Necessary and sufficient conditions for the finite-range well r(1 − r) to bind

In the continuum in three dimensions, H = −∇² − g v(r) (ħ = 1, mass ½), with v(r) = r(1 − r) for r < 1 and v = 0 beyond. For angular momenta ℓ = 0, 1, 2, 3, 4, 5 and 12, bound the coupling at which the first bound state appears.

Bounds and their coefficients are rounded outwards (lower bounds down, sufficient couplings up). The table of lower bounds and the errors come from the printed numbers.

With t = ln r and λ = ℓ + ½, a sector binds exactly when some w(t), which stands for √r times the radial function, has ∫(w′² + λ²w²) dt < g∫q w² dt, where q = r²v. Hölder's inequality and the sharp Sobolev inequality on the line then require g^p I(p) ≥ C(2λ)^(2p−1), with I(p) = ∫q^p dt and C = p^p Γ(p)²/((p − 1)^(p−1) Γ(2p)) (Glaser–Martin–Grosse–Thirring). p = 1 is Bargmann's condition.

I(1) = ∫₀¹ [r² − r³] dr = 1/3 − 1/4 = 1/12 ≈ 0.0833333, so g ≥ 24λ
I(5/4) ≈ 0.0417605, so g ≥ 32.715λ^(6/5)
I(3/2) ≈ 0.0214757, so g ≥ 33.053λ^(4/3)
I(2) = ∫₀¹ [r⁵ − 2r⁶ + r⁷] dr = 1/6 − 2/7 + 1/8 = 1/168 ≈ 0.00595238, so g ≥ 29.933λ^(3/2)
I(3) = ∫₀¹ [r⁸ − 3r⁹ + 3r¹⁰ − r¹¹] dr = 1/9 − 3/10 + 3/11 − 1/12 = 1/1980 ≈ 0.000505051, so g ≥ 24.247λ^(5/3)
I(4) = ∫₀¹ [r¹¹ − 4r¹² + 6r¹³ − 4r¹⁴ + r¹⁵] dr = 1/12 − 4/13 + 3/7 − 4/15 + 1/16 = 1/21840 ≈ 0.0000457875, so g ≥ 20.859λ^(7/4)
I(6) = ∫₀¹ [r¹⁷ − 6r¹⁸ + 15r¹⁹ − 20r²⁰ + 15r²¹ − 6r²² + r²³] dr = 1/18 − 6/19 + 3/4 − 20/21 + 15/22 − 6/23 + 1/24 = 1/2422728 ≈ 4.12758×10⁻⁷, so g ≥ 17.290λ^(11/6)
p → ∞ is Hardy's bound. q peaks at r ≈ 0.750, where dq/dr = 3r² − 4r³ vanishes, and q ≤ 0.10546875 gives g ≥ 256λ²/27.

The resulting lower bounds on g are:
ℓ | p = 1 | 5/4 | 3/2 | 2 | 3 | 4 | 6 | ∞
0 | 12.0 | 14.24 | 13.1 | 10.5 | 7.63 | 6.20 | 4.85 | 2.37
1 | 36.0 | 53.2 | 56.7 | 54.9 | 47.6 | 42.4 | 36.3 | 21.3
2 | 60.0 | 98.2 | 112.1 | 118.3 | 111 | 103 | 92.7 | 59.2
3 | 84.0 | 147 | 175 | 195.9 | 195.6 | 186 | 171 | 116
4 | 108 | 198 | 245 | 285 | 297.4 | 290 | 272 | 192
5 | 132 | 253 | 320 | 386 | 415.5 | 412 | 393 | 286
12 | 300 | 677 | 958 | 1322 | 1632 | 1733 | 1773 | 1481

Martin's s-wave condition is g² ∫v dr ∫r²v dr ≥ 1. Here ∫v dr = 1/2 − 1/3 = 1/6 ≈ 0.166667 and ∫r²v dr = 1/4 − 1/5 = 1/20 = 0.05, so g ≥ 10.9.

Any trial w gives a sufficient coupling, the left side's integral over the right's. Calogero's has a kink at r = R, and the Sobolev optimizers are smooth.
ℓ = 0: √min(r/R, R/r) with R = 0.64 gives 1/0.063500, or 15.8. √sech(ln(r/0.59)) gives (3π/8)/0.0778506, or 15.14.
ℓ = 1: min(r/R, R/r)^(3/2) with R = 0.67 gives 3/0.042537, or 70.6. √sech(3 ln(r/0.64)) gives (9π/8)/0.0598934, or 59.01.
ℓ = 2: min(r/R, R/r)^(5/2) with R = 0.69 gives 5/0.031663, or 158. sech(5 ln(r/0.65)/2) gives (20/3)/0.0544515, or 122.44.
ℓ = 3: min(r/R, R/r)^(7/2) with R = 0.7 gives 7/0.025052, or 280. sech(7 ln(r/0.67)/2) gives (28/3)/0.0452608, or 206.3.
ℓ = 4: min(r/R, R/r)^(9/2) with R = 0.71 gives 9/0.020635, or 437. sech²(9 ln(r/0.67)/4) gives (72/5)/0.0469376, or 306.8.
ℓ = 5: min(r/R, R/r)^(11/2) with R = 0.72 gives 11/0.017491, or 629. sech²(11 ln(r/0.68)/4) gives (88/5)/0.0413027, or 426.2.
ℓ = 12: min(r/R, R/r)^(25/2) with R = 0.74 gives 25/0.0082732, or 3022. sech⁵(5 ln(r/0.71)/2) gives (12800/231)/0.0309243, or 1791.9.

A validated node count gives the true thresholds, and relative errors are measured from the middle of its interval. The table has them for the better upper bound and for the best finite p above. Its last columns share out the latter's loss, unless that is negligible, between the two inequalities, in the true state (uncertified).
ℓ | between | upper bound's error | p | its error | Hölder's share | Sobolev's
0 | 14.582 and 14.583 | 3.8% | 5/4 | 2.3% | 88% | 12%
1 | 58.584 and 58.585 | 0.73% | 3/2 | 3.2% | 82% | 18%
2 | 121.690 and 121.691 | 0.62% | 2 | 2.8% | 83% | 17%
3 | 203.60 and 203.61 | 1.3% | 2 | 3.8% | 75% | 25%
4 | 304.25 and 304.26 | 0.84% | 3 | 2.3% | 76% | 24%
5 | 423.62 and 423.63 | 0.61% | 3 | 1.9% | 78% | 22%
12 | 1785.43 and 1785.44 | 0.36% | 6 | 0.70% | 68% | 32%